The order of the low levels of He₂H₂⁴⁺ (triangle with a long tail, R = 1.5 bohr)

Two electrons move in the continuum around fixed nuclei: H(1), H(2) and He(1) form an equilateral triangle of side R, and He(2) is a distance 2R beyond He(1), on the line from the triangle's centre, where R = 1.5. In atomic units Ĥ = h₁ + h₂ + 1/r₁₂, with h = −∇²/2 − 1/r_H(1) − 1/r_H(2) − 2/r_He(1) − 2/r_He(2). Energies omit the nuclear repulsion, 1/1.5 + 2·2/1.5 + 4/3 + 2·2/4.364 ≈ 5.583. The point group is C2v, with H(1) at (0, 0.75, −1.87), H(2) at (0, −0.75, −1.87), He(1) at (0, 0, −0.57) and He(2) at (0, 0, 2.43). Levels are numbered 1¹A₁, 2¹A₁, … in each sector. How much of their order can be proved?

Bounds are rounded outwards (lower ones down, upper ones up). Gaps come from the printed numbers.

The states of h below −0.818 are counted by the eigenvalues above 1 of its Birman–Schwinger kernel. Expanding that in 2024 Sturmians, with a bound on the rest, shows that eigenvalue number 30 is at most 0.988, so there are only 29: 13×a₁ + 7×b₂ + 6×b₁ + 3×a₂. Gaussian orbitals |i⟩ approximate those, and 6×a₁ + 2×b₂ + 3×b₁ + a₂ more allow for correlation. Bounds on their residuals prove h ≥ Σ eᵢ|i⟩⟨i| − 0.818(1 − P), where P projects on all 41. These are the main ones used below, with their radius about the centre of charge, their mean inverse distance from each kind of centre (which shows where they sit) and their e:

orbital | √⟨r²⟩ | ⟨1/r_H(1)⟩ | ⟨1/r_He(1)⟩ | ⟨1/r_He(2)⟩ | e
1a₁ | 1.14 | 0.74 | 1.95 | 0.32 | −4.052
2a₁ | 2.49 | 0.24 | 0.35 | 1.97 | −3.153
3a₁ | 2.06 | 0.98 | 0.89 | 0.30 | −2.646
1b₂ | 2.05 | 0.83 | 0.70 | 0.27 | −2.289
1b₁ | 2.0 | 0.54 | 0.70 | 0.30 | −2.052
4a₁ | 2.1 | 0.41 | 0.72 | 0.54 | −1.928
2b₂ | 2.5 | 0.43 | 0.45 | 0.45 | −1.671

Without repulsion a configuration has its bare energy, the sum of its e. A state with an electron outside P is only known to lie above −4.052 − 0.818 = −4.870, a ceiling on every bound from these orbitals. Bazley's projection restores part of the repulsion: by Cauchy–Schwarz, 1/r₁₂ is at least the operator that is (Q r₁₂ Q)⁻¹ on a set Q of configurations and 0 elsewhere, so that replacement lowers every level. Here Q holds all 1681 products, and the true Ĥ in the same space gives upper bounds (30 s). Each gap is relative to the level's distance below the one-electron ion at −4.042.

level | leading configuration (uncertified) | its bare energy | lower | upper | gap
1¹A₁ | (1a₁)² 87% | −4.052 − 4.052 = −8.104 | −7.083 | −6.999 | 2.8%
1³A₁ | 1a₁ 2a₁ over 99% | −4.052 − 3.153 = −7.205 | −6.880 | −6.857 | 0.82%
2¹A₁ | 1a₁ 2a₁ 92% | −4.052 − 3.153 = −7.205 | −6.871 | −6.843 | 1.0%
2³A₁ | 1a₁ 3a₁ 98% | −4.052 − 2.646 = −6.698 | −6.109 | −6.080 | 1.4%
3¹A₁ | 1a₁ 3a₁ 90% | −4.052 − 2.646 = −6.698 | −5.920 | −5.851 | 3.8%
1³B₂ | 1a₁ 1b₂ 97% | −4.052 − 2.289 = −6.341 | −5.780 | −5.741 | 2.3%
1¹B₂ | 1a₁ 1b₂ 93% | −4.052 − 2.289 = −6.341 | −5.697 | −5.629 | 4.3%
1³B₁ | 1a₁ 1b₁ 94% | −4.052 − 2.052 = −6.104 | −5.560 | −5.540 | 1.3%
4¹A₁ | 2a₁ 3a₁ 88% | −3.153 − 2.646 = −5.799 | −5.550 | −5.525 | 1.7%
3³A₁ | 2a₁ 3a₁ 94% | −3.153 − 2.646 = −5.799 | −5.531 | −5.508 | 1.6%
4³A₁ | 1a₁ 4a₁ 92% | −4.052 − 1.928 = −5.980 | −5.510 | −5.487 | 1.6%
1¹B₁ | 1a₁ 1b₁ 86% | −4.052 − 2.052 = −6.104 | −5.497 | −5.467 | 2.1%
5¹A₁ | 1a₁ 4a₁ 85% | −4.052 − 1.928 = −5.980 | −5.429 | −5.376 | 4.0%
2³B₂ | 1a₁ 2b₂ 91% | −4.052 − 1.671 = −5.723 | −5.340 | −5.316 | 1.9%
2¹B₂ | 1a₁ 2b₂ 89% | −4.052 − 1.671 = −5.723 | −5.338 | −5.313 | 2.0%

The same calculation puts every other level at −5.272 or above, so exactly 8·1 + 7·3 = 29 states lie lower, counting each level's spin and spatial degeneracy. The proved order is 1¹A₁ < {1³A₁, 2¹A₁} < 2³A₁ < 3¹A₁ < 1³B₂ < 1¹B₂ < {1³B₁, 4¹A₁, 3³A₁, 4³A₁, 1¹B₁} < 5¹A₁ < {2³B₂, 2¹B₂}, with chains of overlapping enclosures in braces. Within braces, 1³B₁ lies below 3³A₁ and 4³A₁; 4¹A₁ lies below 4³A₁ and 1¹B₁; 3³A₁ lies below 1¹B₁. Repulsion puts 3³A₁ below 1¹B₁, although 2a₁ 3a₁ starts 0.305 above 1a₁ 1b₁.

Separate Temple–Lehmann bounds with correlated Gaussians narrow 1¹A₁ to [−7.00653, −7.006418], 1³A₁ to [−6.8582319, −6.8582054], 2¹A₁ to [−6.84452, −6.84436] and 1³B₂ to [−5.746961, −5.746590]. That sharpens the order to 1¹A₁ < 1³A₁ < 2¹A₁ < 2³A₁ < 3¹A₁ < 1³B₂ < 1¹B₂ < {1³B₁, 4¹A₁, 3³A₁, 4³A₁, 1¹B₁} < 5¹A₁ < {2³B₂, 2¹B₂}. Within braces, 1³B₁ lies below 3³A₁ and 4³A₁; 4¹A₁ lies below 4³A₁ and 1¹B₁; 3³A₁ lies below 1¹B₁.

Where one configuration makes up at least half of both a triplet and a singlet of the same symmetry, the best of these enclosures test Hund's rule. The means are those of the pure configuration in each spin:

configuration | levels | ⟨r₁₂⟩ | ⟨1/r₁₂⟩ | singlet − triplet | lower level
1a₁ 2a₁ | 1³A₁, 2¹A₁ | 3.21, 3.20 | 0.331, 0.338 | [0.0136854, 0.0138719] | triplet
1a₁ 3a₁ | 2³A₁, 3¹A₁ | 1.85, 1.53 | 0.622, 0.901 | [0.160, 0.258] | triplet
1a₁ 1b₂ | 1³B₂, 1¹B₂ | 1.90, 1.67 | 0.610, 0.768 | [0.049590, 0.117961] | triplet
1a₁ 1b₁ | 1³B₁, 1¹B₁ | 1.98, 1.78 | 0.593, 0.728 | [0.043, 0.093] | triplet
2a₁ 3a₁ | 3³A₁, 4¹A₁ | 4.04, 3.94 | 0.276, 0.310 | [−0.042, 0.006] | undecided
1a₁ 4a₁ | 4³A₁, 5¹A₁ | 2.32, 2.25 | 0.505, 0.645 | [0.058, 0.134] | triplet
1a₁ 2b₂ | 2³B₂, 2¹B₂ | 2.71, 2.69 | 0.431, 0.450 | [−0.022, 0.027] | undecided